How a potential on C5 polarizes the rest of phenylborane

Phenylborane, C₆H₇B, is the planar ring C(BH₂)–CH–CH–CH–CH–CH, numbered 1 to 6 in that order, with B7 on C1. The ring atoms lie on a circle in the yz plane, with z pointing from its centre to C1 and numbers increasing from +z towards +y, and outside bonds are radial (120° angles within substituents). Its bonds, and their symmetric copies, are C1–C2 = 1.41, C2–C3 = 1.40, C3–C4 = 1.40, C1–B7 = 1.54, B–H = 1.19 and C–H = 1.09 Å. Ĥ is the Coulomb Hamiltonian of 6 π electrons (42 more are frozen) in 7 orbitals: π₁² π₂² π₃² of Hartree–Fock (RHF) in cc-pVDZ, and the 4 virtual π combinations closest to the STO-3G space. Its rounded integrals define a finite-basis problem, not the continuum one. Energies are in Eh, with totals counted from E(RHF) = −255.979 Eh. The Fock levels are π₁ −0.502, π₂ −0.344 (34% on C1), π₃ −0.339 (26% each on C3 and C5), π₄ 0.153 (48% on B7), π₅ 0.237 (26% each on C2 and C6), π₆ 0.311 (39% on B7) and π₇ 0.476 (24% on C1). Percentages are uncertified weights of orbitals on atoms and, below, of vectors in excitations i → a of the RHF determinant (only the largest are listed).

ψ is the lowest of 260 ¹A₁ states (in C₂v), with energy E₀. Let O_b be the number of π electrons on atom b, in Löwdin-orthogonalized projections of the valence STO-3G functions. Adding −εO_a to Ĥ, where a is C5, changes ⟨O_b⟩ by εR_b to first order. Bound R_b, first when b is C6. Bounds are rounded outwards. Widths are taken from the printed bounds; other table entries, intermediate steps and diagnostics use unrounded values.

As an exception, the self-response's ratio to the uncoupled one comes from the printed numbers. Its range is rounded outwards.

R_b = 2⟨f|K⁻¹|g⟩, where K = Ĥ − E₀, and f and g are the parts of O_aψ and O_bψ orthogonal to ψ. An untimed diagonalization, then verified, supplies ψ and the gap in K ⪰ Δ for each symmetry in which f has a part:
symmetry | states | lowest state | Δ | f consists of | ‖f‖ | ‖g‖ | ⟨f, g⟩
¹A₁ | 259 | 82% π₂ → π₄ | 0.313 | 45% π₃ → π₅ and 17% π₁ → π₇ | 0.4325 | 0.4315 | −0.1036
¹B₂ | 230 | 48% π₃ → π₄ | 0.229 | 32% π₁ → π₅ and 26% π₃ → π₇ | 0.4254 | 0.4235 | −0.0741

For any x and y, with residuals r = f − Kx and s = g − Ky, J = ⟨f, y⟩ + ⟨x, s⟩ is off by ⟨r|K⁻¹|s⟩. As ‖2K⁻¹ − 1/Δ‖ ≤ 1/Δ, R_b lies in 2J + (⟨r, s⟩ ± ‖r‖‖s‖)/Δ, summed over symmetries (Barnsley–Robinson). With x = y = 0 this is (−0.1036 ± 0.4325×0.4315)/0.313 + (−0.07410 ± 0.4254×0.4235)/0.229 ≈ [−2.04, 0.73]. Taking x = f/ω, with f's mean excitation energy ω = 0.502 and 0.522, and y likewise, gives −0.6699 + (−0.01062 ± 0.1159×0.1298)/0.313 + (−0.001117 ± 0.07013×0.09262)/0.229 ≈ [−0.79, −0.63]. Later rows make J stationary in larger spaces: the span of O_cψ over all atoms c, or excitations of the determinant. Widths are relative to the uncertified R_b = −0.708.
x and y | dimension | ms | 2J | centre shift | ± | R_b | relative width | R_a
x = y = 0 | 0 | 3 | 0 | −0.654 | 1.383 | [−2.04, 0.73] | 391% | [0.00, 2.78]
x ∝ f, y ∝ g | 2 | 4 | −0.67 | −0.039 | 0.076 | [−0.79, −0.63] | 23% | [1.43, 1.57]
span of all O_cψ | 6 | 5 | −0.664 | −0.042 | 0.063 | [−0.77, −0.64] | 18% | [1.44, 1.56]
singles | 12 | 6 | −0.652 | −0.131 | 0.49 | [−1.28, −0.29] | 140% | [1.29, 2.24]
up to doubles | 90 | 6 | −0.652 | −0.137 | 0.34 | [−1.13, −0.45] | 96% | [1.36, 2.02]
up to triples | 254 | 7 | −0.7081 | −0.001 | 0.0208 | [−0.730, −0.688] | 5.9% | [1.496, 1.535]
up to quadruples | 419 | 10 | −0.7074 | −0.0041 | 0.0079 | [−0.720, −0.703] | 2.4% | [1.500, 1.515]
up to quintuples | 479 | 11 | −0.7084274 | −0.0000019 | 0.0000322 | [−0.708462, −0.708397] | 0.0092% | [1.501839, 1.501867]

The 6 vectors made from the correlated ψ give an interval 5.2 times narrower than the 90 excitations of the determinant.

For all atoms, beside the uncertified sum over uncoupled RHF orbitals:
b | bonds from C5 | ⟨f, g⟩ | uncoupled | x ∝ f, y ∝ g | span of all O_cψ | up to quintuples | first of all the trial spaces to fix the sign
C5 | 0 | 0.3680 | 1.462 | [1.43, 1.57] | [1.44, 1.56] | [1.501839, 1.501867] | x ∝ f, y ∝ g
C4 | 1 | −0.1722 | −0.584 | [−0.74, −0.62] | [−0.731, −0.631] | [−0.686180, −0.686152] | x ∝ f, y ∝ g
C6 | 1 | −0.1777 | −0.618 | [−0.79, −0.63] | [−0.77, −0.64] | [−0.708462, −0.708397] | x ∝ f, y ∝ g
C1 | 2 | 0.0072 | 0.016 | [0.02, 0.14] | [0.032, 0.133] | [0.085808, 0.085897] | x ∝ f, y ∝ g
C3 | 2 | 0.0061 | 0.020 | [0.00, 0.14] | [0.01, 0.13] | [0.083128, 0.083156] | span of all O_cψ
C2 | 3 | −0.0295 | −0.295 | [−0.34, −0.18] | [−0.33, −0.20] | [−0.269926, −0.269861] | x ∝ f, y ∝ g
B7 | 3 | −0.0019 | −0.002 | [−0.047, 0.024] | [−0.030, 0.013] | [−0.00642, −0.00630] | up to quadruples

The signs provably alternate with the number of bonds. By the best bounds on R_a, the self-response is 1.02 to 1.03 times the uncoupled one.